Temple and Schur bounds for Cr₃Ni₃ as a fan of 4 triangles

Sites 1, 3, 5 are Cr³⁺ (s = 3/2); sites 2, 4, 6 are Ni²⁺ (s = 1). H = Σ J Sᵢ·Sⱼ over 9 bonds (model values, cm⁻¹):
J = 20 on 1–6, 3–6, 5–6
J = 8 on 2–6, 4–6
J = −5 on 1–2, 2–3
J = −4 on 3–4
J = −3 on 4–5
Bound E(S), the lowest energy of total spin S, and find the ground state's spin.

Bounds are rounded outwards (lower ones down, upper ones up), and the squared elements w and the terms of Schur's sum are rounded up. Errors and differences come from the printed numbers.

With S(…) summing spins, H is H₀ = −5 S(1,3)·S₂ − 3 S₄·S₅ + 20 S(1…5)·S₆ plus V = −12 S₂·S₆ − 4 S₃·S₄ − 12 S₄·S₆. If S(1,3), S(1,2,3), S(4,5) and S(1…5) have spins a, b, c and d, H₀ has Kambe's levels ε = 2.5 a(a+1) − 2.5 b(b+1) − 1.5 c(c+1) − 10 d(d+1) + 10 S(S+1) − 6.375. Piece by piece,
  −12 S₂·S₆ ≥ −12×1×1 = −12
  −4 S₃·S₄ ≥ −4×(3/2)×1 = −6
  −12 S₄·S₆ ≥ −12×1×1 = −12
So V ≥ −12 − 6 − 12 = −30.

By Weyl, a sector's nth level is at least its nth ε − 30; ρ is this bound for n = 2. Its first Kambe state has ⟨H⟩ = η ≥ E, where each bond of V adds J × projection factors × the dot product of the groups it joins. V's squared elements w to other states follow from 6j symbols, and only nonzero ones are listed. Temple gives E ≥ η − Σw/(ρ − η) if η < ρ. The Schur complement gives E ≥ L if L < ρ and Σ w/(ε − 30 − L) ≤ η − L.

S = 11/2, 15 multiplets: (a, b, c, d) = (3, 4, 5/2, 13/2) at ε = −169.5, (3, 4, 5/2, 11/2) at −39.5, (2, 3, 5/2, 11/2) at −34.5, (3, 4, 3/2, 11/2) at −32, …
  η = −169.5 − 12×(2/13)×(−15/2) − 4×(3/8)×(2/5)×10 − 12×(2/13)×(−15/2) = −3843/26, between −147.808 and −147.807, and ρ = −69.5.
  To (3, 4, 5/2, 11/2) at −39.5: w = (−5×12 + 8×12)²×77/20280 < 4.921
  To (3, 4, 3/2, 11/2) at −32: w = 12²×77/130 < 85.3
  To (3, 3, 5/2, 11/2) at −19.5: w = 12²×77/104 < 106.7
  Temple: E ≥ −147.808 − 196.921/78.307 ≥ −150.33.
  Schur: L = −149.91 works, as 4.921/80.41 + 85.3/87.91 + 106.7/100.41 ≤ 0.062 + 0.971 + 1.063 = 2.096 ≤ 2.102.

S = 9/2, 32 multiplets: (a, b, c, d) = (3, 4, 5/2, 11/2) at ε = −149.5, (2, 3, 5/2, 11/2) at −144.5, (3, 4, 3/2, 11/2) at −142, (3, 3, 5/2, 11/2) at −129.5, …
  η = −149.5 − 12×(47/286)×(−13/2) − 4×(3/8)×(2/5)×(7/2) − 12×(98/715)×(−13/2) = −1409/11, between −128.091 and −128.09, and ρ = −174.5.
  To (2, 3, 5/2, 11/2) at −144.5: w = 4²×39/80 = 7.8
  To (3, 4, 3/2, 11/2) at −142: w = (−33×4 + 16×12)²×39/48400 < 2.901
  To (3, 3, 5/2, 11/2) at −129.5: w = (−10×12 − 11×4)²×39/38720 < 27.1
  To (3, 4, 5/2, 9/2) at −39.5: w = (−5×12 + 8×12)²×819/121000 < 8.773
  To (3, 4, 3/2, 9/2) at −32: w = 12²×6318/15125 < 60.16
  To (3, 3, 5/2, 9/2) at −19.5: w = 12²×3159/4840 < 93.99
  Temple fails, as η ≥ ρ.
  Schur: L = −174.69 works, as 7.8/0.19 + 2.901/2.69 + 27.1/15.19 + 8.773/105.19 + 60.16/112.69 + 93.99/125.19 ≤ 41.053 + 1.079 + 1.785 + 0.084 + 0.534 + 0.751 = 45.286 ≤ 46.599.

S = 7/2, 52 multiplets: (a, b, c, d) = (3, 4, 5/2, 9/2) at ε = −129.5, (2, 3, 5/2, 9/2) at −124.5, (3, 4, 3/2, 9/2) at −122, (1, 2, 5/2, 9/2) at −119.5, …
  η = −129.5 − 12×(2/11)×(−11/2) − 4×(3/8)×(2/5)×(−2) − 12×(6/55)×(−11/2) = −109.1, and ρ = −154.5.
  To (2, 3, 5/2, 9/2) at −124.5: w = 4²×108/175 < 9.875
  To (3, 4, 3/2, 9/2) at −122: w = (−27×4 + 16×12)²×7/4800 = 10.29
  To (2, 3, 3/2, 9/2) at −117: w = 4²×297/2800 < 1.698
  To (3, 3, 5/2, 9/2) at −109.5: w = (−10×12 − 9×4)²×1/525 < 46.36
  To (3, 3, 3/2, 9/2) at −102: w = 4²×297/11200 < 0.4243
  To (3, 4, 5/2, 7/2) at −39.5: w = (−5×12 + 8×12)²×7/800 = 11.34
  To (3, 4, 3/2, 7/2) at −32: w = 12²×77/300 = 36.96
  To (3, 3, 5/2, 7/2) at −19.5: w = 12²×55/96 = 82.5
  Temple fails, as η ≥ ρ.
  Schur: L = −154.77 works, as 9.875/0.27 + 10.29/2.77 + 1.698/7.77 + 46.36/15.27 + 0.4243/22.77 + 11.34/85.27 + 36.96/92.77 + 82.5/105.27 ≤ 36.575 + 3.715 + 0.219 + 3.037 + 0.019 + 0.133 + 0.399 + 0.784 = 44.881 ≤ 45.67.

S = 5/2, 66 multiplets: (a, b, c, d) = (3, 4, 5/2, 7/2) at ε = −109.5, (2, 3, 5/2, 7/2) at −104.5, (3, 4, 3/2, 7/2) at −102, (1, 2, 5/2, 7/2) at −99.5, …
  η = −109.5 − 12×(3/14)×(−9/2) − 4×(3/8)×(2/5)×(−13/2) − 12×(2/35)×(−9/2) = −3183/35, between −90.943 and −90.942, and ρ = −134.5.
  To (2, 3, 5/2, 7/2) at −104.5: w = 4²×297/560 < 8.486
  To (3, 4, 3/2, 7/2) at −102: w = (−21×4 + 16×12)²×297/156800 < 22.1
  To (2, 3, 3/2, 7/2) at −97: w = 4²×297/1120 < 4.243
  To (3, 3, 5/2, 7/2) at −89.5: w = (−10×12 − 7×4)²×297/109760 < 59.28
  To (3, 3, 3/2, 7/2) at −82: w = 4²×297/4480 < 1.061
  To (3, 4, 5/2, 5/2) at −39.5: w = (−5×12 + 8×12)²×11/1176 < 12.13
  To (3, 4, 3/2, 5/2) at −32: w = 12²×11/98 < 16.17
  To (3, 3, 5/2, 5/2) at −19.5: w = 12²×1375/2744 < 72.16
  Temple fails, as η ≥ ρ.
  Schur: L = −134.79 works, as 8.486/0.29 + 22.1/2.79 + 4.243/7.79 + 59.28/15.29 + 1.061/22.79 + 12.13/65.29 + 16.17/72.79 + 72.16/85.29 ≤ 29.263 + 7.922 + 0.545 + 3.878 + 0.047 + 0.186 + 0.223 + 0.847 = 42.911 ≤ 43.847.

Diagonalization certifies −149.40446 ≤ E(11/2) ≤ −149.40445. Errors from that upper end, relative to η − E ≈ −147.807 + 149.40445 = 1.59745, with Schur and Ritz keeping the lowest Kambe states exactly:
  Weyl: ≥ −199.5 (3136%)
  Temple: ≥ −150.33 (58%)
  1 state: ≥ −149.91 (32%), ≤ −147.807 (100%)
  2 states: ≥ −149.87 (29%), ≤ −147.85 (97.3%)
  3 states: ≥ −149.87 (29%), ≤ −147.85 (97.3%)
  5 states: ≥ −149.4070 (0.16%), ≤ −149.383 (1.3%)
  9 states: ≥ −149.4069 (0.15%), ≤ −149.383 (1.3%)
  14 states: ≥ −149.40485 (0.025%), ≤ −149.4002 (0.27%)
Second-order perturbation theory, −147.807 − 4.921/130 − 85.3/137.5 − 106.7/150 ≈ −149.18, is too high by 14% of η − E.

For other spins Weyl gives E(3/2) ≥ −119.5 from (3, 4, 5/2, 5/2), E(1/2) ≥ −99.5 from (3, 4, 5/2, 3/2), E(13/2) ≥ −69.5 from (3, 4, 5/2, 13/2), and no less for the rest. That leaves S = 7/2, 9/2 and 11/2 open. With every sector diagonalized, E(11/2) ≤ −149.40445 and any other spin has E ≥ −132.886, so 11/2 is lowest, by at least 16.51845 cm⁻¹.